Weighted Anderson clusters for a spin-(½, 1, 1) Heisenberg strip with three sites, five squares and one pendant spin per cell

Each cell n ∈ ℤ has spins aₙ, bₙ and cₙ of lengths ½, 1 and 1 (ħ = 1), and

H = Σₙ [0.5 (aₙ·bₙ + aₙ·cₙ + cₙ·aₙ₊₂ + aₙ·aₙ₊₁) + cₙ·cₙ₊₁].

Bound the ground-state energy per cell, e, by sharing each coupling among its copies in a finite cluster, equally and then optimally.

Gaps and percentage ranges come from the printed, rounded bounds, and the ranges are rounded outwards (lower ends down, upper ends up).

If the translates of K add up to H, then e is at least K's lowest level. All bounds are verified and rounded outwards. On the consecutive sites c₁, a₂, b₂, c₂, a₃ (written c₁…a₃), equal shares give

K = (1/2) (a₂·b₂ + a₂·c₂ + c₁·a₃ + a₂·a₃) + c₁·c₂.

The sectors of K begin at −2.543 for total spin 0 (4 multiplets), −2.931 for 1 (9), −2.023 for 2 (8), −0.495 for 3 (4) and 1.875 for 4 (1). So e ≥ −2.931.

On c₁…c₃, equal shares give

K = (1/4) (a₂·b₂ + a₃·b₃ + a₂·c₂ + a₃·c₃) + (1/2) (c₁·a₃ + a₂·a₃ + c₁·c₂ + c₂·c₃).

The lowest sectors of K begin at −2.435 for total spin 0 (21 multiplets), −2.592 for 1 (51), −2.526 for 2 (55) and −2.309 for 3 (39). So e ≥ −2.592.

The lowest multiplet has ⟨a₂·b₂⟩ = −0.85 and ⟨a₃·b₃⟩ = −0.50; ⟨a₂·c₂⟩ = −0.46 and ⟨a₃·c₃⟩ = −0.58; ⟨c₁·c₂⟩ = −1.43 and ⟨c₂·c₃⟩ = −1.51. To first order, moving part of a positive coupling to a copy with a higher mean raises the level. Optimizing and rounding gives

K = 0.5 a₃·b₃ + 0.25 a₂·c₂ + 0.25 a₃·c₃ + 0.5 c₁·a₃ + 0.5 a₂·a₃ + 0.5 c₁·c₂ + 0.5 c₂·c₃.

The lowest sectors of K begin at −2.301 for total spin 0, −2.549 for 1, −2.549 for 2 and −2.549 for 3. So e ≥ −2.549. These shares leave b₂ out altogether. This cluster's −2.548 in the table below uses the shares before rounding.

Matrix-product states of bond dimension χ give e ≤ −2.163 (χ = 2), −2.295 (χ = 4), −2.322 (χ = 8), −2.328 (χ = 16) and −2.330 (χ = 32 to 48). For 9 of the 13 clusters tried, picked by their results, the table has the lower bound with equal shares, that level's total spin, and the bound with optimized shares. A gap is the distance to −2.330 as a fraction of |e| ≈ 2.330.

cluster | spins | states | equal shares | total spin | gap | optimized | gap | time
c₁…a₃ | 5 | 108 | −2.931 | 1 | 26% | −2.931 | 26% | 0.02 s
c₁…b₃ | 6 | 324 | −2.919 | 0 | 25% | −2.919 | 25% | 0.01 s
c₁…c₃ | 7 | 972 | −2.592 | 1 | 11% | −2.548 | 9.4% | 0.1 s
a₁…b₃ | 8 | 1944 | −2.841 | ½ | 22% | −2.832 | 22% | 0.2 s
c₁…a₄ | 8 | 1944 | −2.512 | 3/2 | 7.8% | −2.482 | 6.5% | 0.2 s
b₁…c₃ | 8 | 2916 | −2.592 | degenerate | 11% | −2.548 | 9.4% | 0.2 s
c₁…b₄ | 9 | 5832 | −2.520 | ½ | 8.2% | −2.480 | 6.4% | 2 s
c₁…c₄ | 10 | 17496 | −2.512 | ½ | 7.8% | −2.456 | 5.4% | 3 s
a₁…a₄ | 10 | 11664 | −2.510 | 2 | 7.7% | −2.479 | 6.4% | 3 s

So −2.456 ≤ e ≤ −2.330. The lower bound comes from the row c₁…c₄, whose shares are listed below. Optimized, c₁…a₄ already beats the −2.510 of ten spins with equal shares. On c₁…a₄ optimizing gains 0.030. With the rest kept equal, reweighting aₙ·bₙ, aₙ·cₙ, cₙ·aₙ₊₂ and aₙ·aₙ₊₁ alone recovers over 99.9% of the unrounded gain; cₙ·cₙ₊₁ alone, under 0.1%.

On c₁…c₄, the rounded shares below, listed from left to right, prove e ≥ −2.456. At the optimum, some state of the lowest level gives all copies of a term one mean. The means are uncertified.

term | copies' means at equal shares | new shares | common mean at the optimum | trial state
aₙ·bₙ | −0.84, −0.61, −0.66 | 0.07, 0.34, 0.09 | −0.719 | −0.717
aₙ·cₙ | −0.46, −0.48, −0.60 | 0.23, 0.26, 0.01 | −0.539 | −0.521
cₙ·aₙ₊₂ | −0.67, −0.57 | 0.22, 0.28 | −0.571 | −0.520
aₙ·aₙ₊₁ | −0.29, −0.30 | 0.24, 0.26 | −0.289 | −0.269
cₙ·cₙ₊₁ | −1.52, −1.22, −1.62 | 0.37, 0.48, 0.15 | −1.397 | −1.317

The classical energy is −1.875, so fluctuations deepen it by 24.2 to 31.0%. Linear spin-wave theory gives −2.3036, above [−2.456, −2.330].

With coupling J on cₙ·cₙ₊₁, the cluster c₁…c₃ has these rounded best shares. The upper bounds use χ ≤ 16.

J | equal-share bound | shares of aₙ·bₙ | aₙ·cₙ | cₙ·cₙ₊₁ | e ≥ | e ≤
0.25 | −1.509 | 0, 0.5 | 0.1, 0.4 | 0.1, 0.15 | −1.471 | −1.368
0.5 | −1.864 | 0, 0.5 | 0.15, 0.35 | 0.25, 0.25 | −1.824 | −1.680
1.5 | −3.331 | 0, 0.5 | 0.25, 0.25 | 0.75, 0.75 | −3.282 | −2.992
2 | −4.073 | 0, 0.5 | 0.4, 0.1 | 1, 1 | −4.017 | −3.664